Bounds from concavity in the symmetric periodic Anderson model on the chain at n = 2

Spin-½ electrons move on an infinite one-dimensional lattice. Each site i also has a second orbital, labelled i′. The bonds are j–(j+1). Each site has two bonds.

  H = −Σ_bonds t T_ij + Σ_sites [(U₂/2) q_i′² − v T_ii′],

with T_ij = Σ_σ (c†_iσ c_jσ + h.c.) and q_i = n_i − 1. Here t = 1, U₂ = 4 and v = 0.75. There are n = 2 electrons per site, and e is the ground-state energy per site. What do energy bounds at other values of U₂ prove about w = ⟨∂H/∂U₂⟩ per site, in any ground state at U₂ = 4?

Bounds on e and w are rounded outwards (lower ones down, upper ones up), and a tiny safety margin can shift even round values. Gaps come from the printed numbers.

Here w = 0.5⟨q_i′²⟩, averaged over equivalent terms. The ground state at U₂ = 4 is a trial state at any other U₂, so e(U₂) ≤ e(4) + (U₂ − 4)w. A lower bound at a larger U₂ therefore limits w from below, and one at a smaller U₂ from above.

Lower bounds come from Anderson's argument. In a symmetry-averaged state equivalent terms have equal means, so one cell of H has the same mean as any cluster operator h with the same total coefficient for each type of term. That mean is at least the lowest level of h over all particle numbers. The coefficients are optimized on the sites 0 1, and then on 0 1 2 3, there with T_ij and S_i·S_j allowed on further pairs (S_i the spin at i), in 6 s a point. Upper bounds are from matrix-product states of bond dimension up to 56. The gap between the two is given relative to the energy that the upper bound gains over uncorrelated sites, filled at random so as to minimize just the on-site terms.

At U₂ = 4, with sites numbered from 1 as listed, the coefficients on two sites round to
  h = −0.75(T_11′ + T_22′)/2 − T_12 + 2(q_1′² + q_2′²)/2.
With 0, 1, 2, … electrons the lowest levels are about 2.00, 0.62, −0.68, −1.59, −2.164, −1.59, −0.68, 0.62, 2.00. The proved minimum gives e ≥ −2.1641 ≥ −2.165.

At U₂ = 8, the coefficients on two sites round to
  h = −0.75(T_11′ + T_22′)/2 − T_12 + 4(q_1′² + q_2′²)/2.
The levels are about 4.00, 1.87, −0.18, −1.29, −2.102, −1.29, −0.18, 1.87, 4.00. The proved minimum gives e ≥ −2.1024 ≥ −2.103.

The table's other lower bounds, including all those on 4 sites, come from separate certificates that are not shown. Unless stated otherwise, what follows uses the better lower bound in each row.
U₂ | lower bound, 2 sites | lower bound, 4 sites | upper bound | uncorrelated sites | gap
0 | −2.501 | −2.062 | – | – | –
1 | −2.325 | −1.858 | – | – | –
2 | −2.242 | −1.734 | −1.673 | −1.081 | 10%
3 | −2.195 | −1.662 | – | – | –
4 | −2.165 | −1.616 | −1.514 | −0.803 | 14%
6 | −2.126 | −1.562 | – | – | –
8 | −2.103 | −1.531 | −1.402 | −0.500 | 14%
12 | −2.075 | −1.497 | – | – | –
16 | −2.059 | −1.478 | – | – | –

The chords from U₂ = 4 are:
  to 0: w ≤ (−1.514 + 2.062)/4 ≤ 0.137
  to 1: w ≤ (−1.514 + 1.858)/3 ≤ 0.115
  to 2: w ≤ (−1.514 + 1.734)/2 ≤ 0.110
  to 3: w ≤ (−1.514 + 1.662) ≤ 0.148
  to 6: w ≥ (−1.562 + 1.514)/2 ≥ −0.024
  to 8: w ≥ (−1.531 + 1.514)/4 ≥ −0.005
  to 12: w ≥ (−1.497 + 1.514)/8 ≥ 0.002
  to 16: w ≥ (−1.478 + 1.514)/12 ≥ 0.003
So 0.003 ≤ w ≤ 0.110, from U₂ = 16 and 2. The trial state has 0.052 (uncertified). With two sites the range is −0.046 to 0.247. The short chord to 6 is not the best, and over so small a step the gap 0.102 amounts to 0.051 in w.

At U₂ = 2 the best chords go to 4 and 1: w ≥ (−1.616 + 1.673)/2 ≥ 0.028 and w ≤ (−1.673 + 1.858) ≤ 0.185, against 0.117 in the trial state.
At U₂ = 8 the best chords go to 16 and 3: w ≥ (−1.478 + 1.402)/8 ≥ −0.010 and w ≤ (−1.402 + 1.662)/5 ≤ 0.052, against 0.015 in the trial state.
These two ranges overlap, so they do not prove that w changes at all. Concavity also fills in the table: e(5) is at least the average of −1.616 and −1.562, so at least −1.589, and at most −1.514 + 1 × (0.110) ≤ −1.404.